Random isotopes in a harmonic two-leg ladder: the zero-point energy

Atoms of mass 1 on the infinite two-leg ladder have one displacement x each. A site has 2 leg bonds and 1 rung bond. A bond costs ½K(x_i − x_j)², with K = 1 (leg) and 1 (rung). Independently, with probability 1/2, each atom has its mass multiplied by 1/2.
Bound the quantum ground-state energy per atom, e, with ħ = 1.

Bounds and ranges, including those in percent, are rounded outwards (lower ends down, upper ends up). Gaps and other percentages come from the printed bounds.

Let ξ = 1 or 2 be the factor on an atom's inverse mass, so that ξ_k = ⟨ξᵏ⟩ = 3/2, 5/2, 9/2, 17/2, 33/2. With D the force-constant matrix in mass-weighted coordinates, e = ½ tr √D per atom. This is 0.80995 to 0.81000 if every ξ = 1, and 1.14545 to 1.14551 if every ξ = 2. It is jointly concave in the ξ's and, as a trace norm, jointly convex in their square roots. By Jensen's inequality, the uniform crystal with ξ = 3/2 gives e ≤ 0.9921, and that with ξ = 1.457 ≤ ⟨√ξ⟩² gives e ≥ 0.9776. The latter is also the energy of two pure domains, up to rounding.

At most μ₀ = 1 mode per atom can have ω > 0. The moments μ_k = tr Dᵏ per atom are sums over closed walks on the atoms. Staying has the weight 3/m, and stepping along a bond −K/m. Using one atom j times brings a factor ξ_j:
μ₁ = 3ξ₁ = 9/2
μ₂ = 9ξ₂ + 3ξ₁² = 117/4
μ₃ = 27ξ₃ + 27ξ₁ξ₂ = 891/4
μ₄ = 81ξ₄ + 108ξ₁ξ₃ + 57ξ₂² + 12ξ₁²ξ₂ + 4ξ₁⁴ = 3723/2
μ₅ = 243ξ₅ + 405ξ₁ξ₄ + 450ξ₂ξ₃ + 90ξ₁²ξ₃ + 90ξ₁ξ₂² + 60ξ₁³ξ₂ = 16497

Now 2e sums ω over the modes, and μ_k sums ω²ᵏ. By Hölder's inequality, e ≤ ½√(μ₀μ₁) ≤ 1.0607 and e ≥ ½√(μ₁³/μ₂) ≥ 0.8825. Polynomials that are nonnegative for ω ≥ 0 and have no odd power beyond ω, summed over the modes, do better:
(ω − 1.5)²(ω − 3)²(ω² + 9ω + 24.75) = ω⁶ − 27ω⁴ + 379.6875ω² − 820.125ω + 501.1875 ≥ 0, so 1640.25e ≤ 501.1875μ₀ + 379.6875μ₁ − 27μ₂ + μ₃, or e ≤ 1.0016.
ω(ω − 2)²(ω − 3)²(31ω³ + 310ω² + 1111ω + 1500) = 31ω⁸ − 842ω⁶ + 8623ω⁴ − 50004ω² + 54000ω ≥ 0, so 108000e ≥ 50004μ₁ − 8623μ₂ + 842μ₃ − 31μ₄, or e ≥ 0.9504.

Such polynomials with n double roots need the moments up to μ_2n, and the best roots are Gauss nodes. The moments are exact, from an expansion in the fluctuations of ξ with the listed number of terms.
n | μ_2n/μ_(2n−1) | terms | e ≥ | e ≤ | gap/upper bound | seconds from n − 1 to n
2 | 8.36 | 117 | 0.9509 | 1.0007 | 5.0% | 0.002
3 | 9.22 | 451 | 0.9650 | 0.9891 | 2.4% | 0.003
4 | 9.69 | 1550 | 0.9703 | 0.9844 | 1.4% | 0.006
5 | 9.98 | 4970 | 0.9733 | 0.9825 | 0.94% | 0.01
6 | 10.2 | 15224 | 0.9750 | 0.9815 | 0.66% | 0.04
8 | 10.5 | 131974 | 0.9766 | 0.9804 | 0.39% | 0.4
10 | 10.6 | 1073386 | 0.97751 | 0.97990 | 0.24% | 4
11 | 10.7 | 3015342 | 0.97776 | 0.97975 | 0.20% | 11
In all, 0.97776 ≤ e ≤ 0.97975.

The random mixture lies 0.0005% to 0.2097% above two pure domains, so zero-point motion strictly favours demixing. At other probabilities, with n = 10 or the domains for the lower bound:
probability | μ₁ | μ₂ | e ≥ | e ≤ | excess over domains
0.1 | 3.3 | 15.33 | 0.84350 (domains) | 0.84482 | at most 0.16%
0.25 | 3.75 | 20.4375 | 0.89382 (domains) | 0.89568 | at most 0.21%
0.75 | 5.25 | 38.4375 | 1.06157 (domains) | 1.06343 | at most 0.18%
0.9 | 5.7 | 44.13 | 1.11190 (domains) | 1.11320 | at most 0.12%